BH⁵⁺ at a bond length of 0.25: bounding the mean of (2z² − x² − y²)/2 from both sides by a moment bootstrap

An electron moves around two fixed nuclei on the z axis: A, of charge 5, at z = −0.125, and B, of charge 1, at z = 0.125. The boron nucleus is A, not B. The electron's distances are a from A and b from B. E is the ground-state energy. In atomic units, without the constant Coulomb energy between A and B,
  H = −∇²/2 + V, with V = −5/a − 1/b.
Take it as known from a trial state that E ≤ −15.9174. The trial state's other means are not bounds, however. The task is to bound the mean of (2z² − x² − y²)/2 in the exact state, without a basis set.

Use the prolate spheroidal coordinates λ = 4(a + b) and μ = 4(a − b), and let p = λ² − μ², so that λ ≥ 1, −1 ≤ μ ≤ 1 and V = 32μ/p − 48λ/p. The lowest state is unique and has no nodes, so it is a function of λ and μ. With Δ = ∇²,
  |∇λ|² = 64(λ² − 1)/p, |∇μ|² = 64(1 − μ²)/p, ∇λ·∇μ = 0, Δλ = 128λ/p, Δμ = −128μ/p.
The quantity to bound is the mean of O = 1/128 − λ²/128 − μ²/128 + 3λ²μ²/128. In the trial state, which comes from a large variational calculation, this mean is about 0.0117 (computed).

Let ψ be the lowest state, ⟨X⟩ the mean of X with weight |ψ|², and g = ∇ ln ψ. For any function f, ⟨f(H − E)⟩ = 0, which after integrating by parts reads
  ⟨f|g|²/2 + f(V − E) − Δf/4⟩ = 0.
For any vector field Y, integrating by parts gives
  ⟨Y·g + div Y/2⟩ = 0,
where div(h∇v) = ∇h·∇v + hΔv. Here Y and ∇f must stay bounded near the charges, have no jumps, and grow at most like a power, so that no boundary term is left. The bootstrap keeps a few of these identities, forgets that they come from a wave function, and allows any probability distribution of the configuration and of g that satisfies them. The bound is the most extreme mean of any allowed distribution. An identity that this distribution already satisfies can't improve it alone. One that it violates may not either, if other distributions tie with it. To prove a bound, add the identities with multipliers, so that f and Y become sums. Completing the square in g gives
  ⟨f(V − E) − Δf/4 + div Y/2 − |Y|²/(2f)⟩ ≤ 0, provided that f ≥ 0.
As f ≥ 0, this stays true with E raised to −15.9174. Call the function in these brackets U. Then if O + U ≥ C everywhere, ⟨O⟩ ≥ C, and if O − U ≤ C everywhere, ⟨O⟩ ≤ C. “Proved” means that this was verified rigorously for all configurations by Bernstein subdivision. Proved bounds are rounded outwards. Limits are for ε → 0⁺, and a vanishing probability can still add to a mean that is large there. The distributions are rounded, so they meet even the kept identities only to within about 3% of their terms.

Each round scans a list of 26 simple identities for single additions, taking each f with its matching Y. It also looks for groups, by adding all the identities up to some degree and, if they gain, dropping the least useful in turn. It sets aside additions that gain too little, are numerically doubtful, or would bring more than 6 new identities or 14 in all. Of the rest it keeps the one with the largest estimate of ln(old gap/new gap)/(n + 1), even if another has a better bound. Here n is the number of identities added, and the gap is to the trial state's mean of O. Any other additions shown are picked afterwards, and only if their bounds are worse and don't nearly tie. The tests on the distributions also come afterwards, and play no part in the choice.

First the lower bound. Start with (1) and (2):
  (1) f = 1: ⟨|g|²⟩/2 + 32⟨μ/p⟩ − 48⟨λ/p⟩ − E = 0.
  (2) Y = ∇λ: ⟨∇λ·g⟩ + 64⟨λ/p⟩ = 0.
No bound is found with these alone, so the search first adds (3) and (4):
  (3) f = λ³: ⟨λ³|g|²⟩/2 + 96⟨λ/p⟩ − 192⟨λ³/p⟩ − 48⟨λ⁴/p⟩ + 32⟨λ³μ/p⟩ − E⟨λ³⟩ = 0.
  (4) Y = λ³∇λ: ⟨λ³∇λ·g⟩ + 160⟨λ⁴/p⟩ − 96⟨λ²/p⟩ = 0.
With f = 0.00023λ³ − 0.00006 and Y = (0.0004 + 0.00016λ³)∇λ, ⟨O⟩ ≥ −0.073 is proved.

Round 1. Some of the candidate identities:
  (5) Y = ∇μ: ⟨∇μ·g⟩ − 64⟨μ/p⟩ = 0.
  (6) Y = μ∇μ: ⟨μ∇μ·g⟩ + 32⟨1/p⟩ − 96⟨μ²/p⟩ = 0.
  (7) f = λ: ⟨λ|g|²⟩/2 − 32⟨λ/p⟩ − 48⟨λ²/p⟩ + 32⟨λμ/p⟩ − E⟨λ⟩ = 0.
  (8) f = μ²: ⟨μ²|g|²⟩/2 − 32⟨1/p⟩ + 96⟨μ²/p⟩ − 48⟨λμ²/p⟩ + 32⟨μ³/p⟩ − E⟨μ²⟩ = 0.
  (9) Y = λμ∇μ: ⟨λμ∇μ·g⟩ + 32⟨λ/p⟩ − 96⟨λμ²/p⟩ = 0.
  (10) Y = λ∇λ: ⟨λ∇λ·g⟩ + 96⟨λ²/p⟩ − 32⟨1/p⟩ = 0.
  (11) Y = μ²∇μ: ⟨μ²∇μ·g⟩ + 64⟨μ/p⟩ − 128⟨μ³/p⟩ = 0.
Adding identities to those kept so far would give (computed):
  (5): ⟨O⟩ ≥ −0.066
  (10): ⟨O⟩ ≥ −0.063
  (5), (6), (7), (8), (9) and (11): ⟨O⟩ ≥ −0.013
Keep (5), (6), (7), (8), (9) and (11). Leaving one of them out would give, for example (computed):
  (5), (6), (7), (8) and (9) alone: ⟨O⟩ ≥ −0.037
  (5), (6), (7), (8) and (11) alone: ⟨O⟩ ≥ −0.020
With f = 0.1945 − 0.0045λ − 0.015μ² + 0.000386λ³ and Y = (0.1228 + 0.00027λ³)∇λ + (0.097 − 0.0185μ − 0.004λμ − 0.01μ²)∇μ, ⟨O⟩ ≥ −0.015 is proved.
The allowed distribution with the smallest ⟨O⟩ is about this one (computed), which no wave function has:
  probability 0.414 at λ = 1.59, μ = −0.42 (0.15 from A), with g = −0.665∇λ − 0.567∇μ
  probability 0.26 at λ = 4.45, μ = −0.13 (0.54 from A), with g = −0.704∇λ − 0.488∇μ
  probability 0.2 at λ = 2.6, μ = −1 (on the axis, 0.20 from A), with g = −0.731∇λ − 0.664∇μ
  probability 0.089 at λ = 1.41, μ = 0.55 (0.11 from B), with g = −0.669∇λ − 0.437∇μ
  probability 0.037 at λ = 2.2, μ = 1 (on the axis, 0.15 from B), with g = −0.723∇λ − 0.344∇μ
  probability 0.25ε³ at λ = 1/ε + 1, μ = 0 (far away, in the midplane), with g = −0.699∇λ
  probability 0.066ε at λ = 1, μ = ε − 1 (at A), with g = −0.702∇λ − 0.624∇μ

Round 2. Some of the candidate identities, tested on this distribution with E = −15.9174:
  (12) f = μ: ⟨μ|g|²⟩/2 + 32⟨μ/p⟩ − 48⟨λμ/p⟩ + 32⟨μ²/p⟩ − E⟨μ⟩ = 0.
    Here the left side is −5.01 − 3.35 + 8.94 + 3.99 − 5.12 ≈ −0.55.
  (13) Y = μ∇λ: ⟨μ∇λ·g⟩ + 64⟨λμ/p⟩ = 0.
    Here the left side is 12.7 − 11.9 ≈ 0.8.
  (14) f = λμ: ⟨λμ|g|²⟩/2 + 32⟨λμ²/p⟩ − 48⟨λ²μ/p⟩ − E⟨λμ⟩ = 0.
    Here the left side is −12.6 + 7.0 + 18.4 − 12.7 ≈ 0.1.
  (15) Y = λμ∇λ: ⟨λμ∇λ·g⟩ + 96⟨λ²μ/p⟩ − 32⟨μ/p⟩ = 0.
    Here the left side is 32.9 − 36.9 + 3.4 ≈ −0.6.
  (16) f = λμ²: ⟨λμ²|g|²⟩/2 − 32⟨λ/p⟩ + 64⟨λμ²/p⟩ − 48⟨λ²μ²/p⟩ + 32⟨λμ³/p⟩ − E⟨λμ²⟩ = 0.
    Here the left side is 12.5 − 17.8 + 13.9 − 20.6 − 3.5 + 12.3 ≈ −3.2.
  (17) Y = λμ²∇λ: ⟨λμ²∇λ·g⟩ + 96⟨λ²μ²/p⟩ − 32⟨μ²/p⟩ = 0.
    Here the left side is −33.1 + 41.2 − 4.0 ≈ 4.1.
  (18) Y = λ∇μ: ⟨λ∇μ·g⟩ − 64⟨λμ/p⟩ = 0.
    Here the left side is −11.6 + 11.9 ≈ 0.3.
Adding identities to those kept so far would give (computed):
  (12) and (13): no gain (meaning under about 1% of what is left to gain)
  (14) and (15): no gain
  (16) and (17): ⟨O⟩ ≥ −0.0023
  (18): no gain
Keep (16) and (17). Leaving one of them out would give, for example (computed):
  (16) alone: ⟨O⟩ ≥ −0.0043
  (17) alone: ⟨O⟩ ≥ −0.0060
With f = 0.08344 + 0.0003λ + 0.0069μ² + 0.0001362λ³ − 0.0027λμ² and Y = (0.05694 + 0.000096λ³ + 0.002λμ²)∇λ + (0.0425 − 0.006μ + 0.0034λμ + 0.0009μ²)∇μ, ⟨O⟩ ≥ −0.0027 is proved.
The allowed distribution with the smallest ⟨O⟩ is about this one (computed), which no wave function has:
  probability 0.315 at λ = 1.47, μ = −0.31 (0.15 from A), with g = −0.68∇λ − 0.507∇μ
  probability 0.24 at λ = 2.12, μ = −0.07 (0.26 from A), with g = −0.678∇λ − 0.497∇μ
  probability 0.16 at λ = 4.66, μ = −0.05 (0.58 from A), with g = −0.676∇λ − 0.426∇μ
  probability 0.15 at λ = 2.43, μ = 1 (on the axis, 0.18 from B), with g = −0.731∇λ − 0.528∇μ
  probability 0.1 at λ = 3.37, μ = −1 (on the axis, 0.30 from A), with g = −0.77∇λ − 0.434∇μ
  probability 0.035 at λ = 1.23, μ = −1 (on the axis, 0.029 from A), with g = −0.68∇λ − 0.516∇μ
  probability 1.4ε³ at λ = 1/ε + 1, μ = 1 (far away, on the axis, on the side of B), with g = −0.705∇λ

Round 3. Some of the candidate identities, tested on this distribution with E = −15.9174:
  (19) Y = μ²∇λ: ⟨μ²∇λ·g⟩ + 64⟨λμ²/p⟩ = 0.
    Here the left side is −14.3 + 13.6 ≈ −0.7.
  (18) as above.
    Here the left side is −11.1 + 7.8 ≈ −3.3.
  (13) as above.
    Here the left side is 2.72 − 7.77 ≈ −5.05.
  (12) as above.
    Here the left side is −1.35 − 3.16 + 5.82 + 3.95 − 1.71 ≈ 3.55.
Adding identities to those kept so far would give (computed):
  (19): ⟨O⟩ ≥ 0.0003
  (18) and (19): ⟨O⟩ ≥ 0.0043
  (18): ⟨O⟩ ≥ 0.0002
  (13): ⟨O⟩ ≥ −0.0008
  (12) and (13): ⟨O⟩ ≥ −0.0007
Keep (18) and (19). With f = 0.10502 + 0.0008λ + 0.0026μ² + 0.0001λ³ − 0.006λμ² and Y = (0.07337 − 0.009μ² + 0.000066λ³ + 0.0008λμ²)∇λ + (0.0567 − 0.0014λ − 0.01795μ + 0.004λμ − 0.0047μ²)∇μ, ⟨O⟩ ≥ 0.004 is proved.

Now the upper bound. Start with (1) and (2).
No bound is found with these alone, so the search first adds (3) and (4).
With f = 0.00043λ³ − 0.00031 and Y = (0.0005 + 0.0003λ³)∇λ, ⟨O⟩ ≤ 0.24 is proved.

Round 1. Adding identities to those kept so far would give (computed):
  (7) and (10): ⟨O⟩ ≤ 0.190
  (18): ⟨O⟩ ≤ 0.194
  (9): ⟨O⟩ ≤ 0.146
  (6): ⟨O⟩ ≤ 0.186
Keep (9). With f = 0.003 + 0.00044λ³ and Y = (0.003 + 0.0003λ³)∇λ − 0.005λμ∇μ, ⟨O⟩ ≤ 0.151 is proved.

Round 2. Adding identities to those kept so far would give (computed):
  (10): ⟨O⟩ ≤ 0.133
  (13): ⟨O⟩ ≤ 0.130
  (16) and (17): ⟨O⟩ ≤ 0.092
  (17): ⟨O⟩ ≤ 0.111
  (5): ⟨O⟩ ≤ 0.121
Keep (16) and (17). With f = 0.0016 + 0.000201λ³ + 0.0024λμ² and Y = (0.0024 + 0.00014λ³ − 0.00009λμ²)∇λ − 0.002λμ∇μ, ⟨O⟩ ≤ 0.094 is proved.

Round 3. Adding identities to those kept so far would give (computed):
  (7) and (10): ⟨O⟩ ≤ 0.082
  (5), (6) and (7): ⟨O⟩ ≤ 0.035
  (10): ⟨O⟩ ≤ 0.086
Keep (5), (6) and (7). Leaving one of them out would give, for example (computed):
  (5) and (6) alone: ⟨O⟩ ≤ 0.068
  (5) and (7) alone: ⟨O⟩ ≤ 0.048
With f = 0.0923 − 0.004λ + 0.000257λ³ + 0.0031λμ² and Y = (0.06 + 0.00018λ³ − 0.0014λμ²)∇λ + (0.046 − 0.008μ + 0.0005λμ)∇μ, ⟨O⟩ ≤ 0.036 is proved.
The allowed distribution with the largest ⟨O⟩ is about this one (computed), which no wave function has:
  probability 0.562 at λ = 2.65, μ = −0.1 (0.32 from A), with g = −0.731∇λ − 0.539∇μ
  probability 0.17 at λ = 1.15, μ = −0.54 (0.076 from A), with g = −0.671∇λ − 0.561∇μ
  probability 0.14 at λ = 2, μ = −1 (on the axis, 0.13 from A), with g = −0.634∇λ − 0.573∇μ
  probability 0.087 at λ = 6, μ = −1 (on the axis, 0.63 from A), with g = −0.635∇λ − 0.358∇μ
  probability 0.041 at λ = 1.45, μ = 1 (on the axis, 0.056 from B), with g = −0.638∇λ − 0.422∇μ

Round 4. Some of the candidate identities, tested on this distribution with E = −15.9174:
  (10) as above.
    Here the left side is −97 + 109 − 11 ≈ 1.
  (19) as above.
    Here the left side is −11.8 + 14.1 ≈ 2.3.
  (13) as above.
    Here the left side is 11.0 − 11.4 ≈ −0.4.
Adding identities to those kept so far would give (computed):
  (10): no gain
  (19): ⟨O⟩ ≤ 0.0243
  (13): no gain
Keep (19). With f = 0.11762 − 0.0052λ + 0.000183λ³ + 0.0037λμ² and Y = (0.07303 + 0.009μ² + 0.000125λ³ − 0.003λμ²)∇λ + (0.058 + 0.001μ − 0.00507λμ)∇μ, ⟨O⟩ ≤ 0.0247 is proved.

Together, 0.004 ≤ ⟨O⟩ ≤ 0.0247.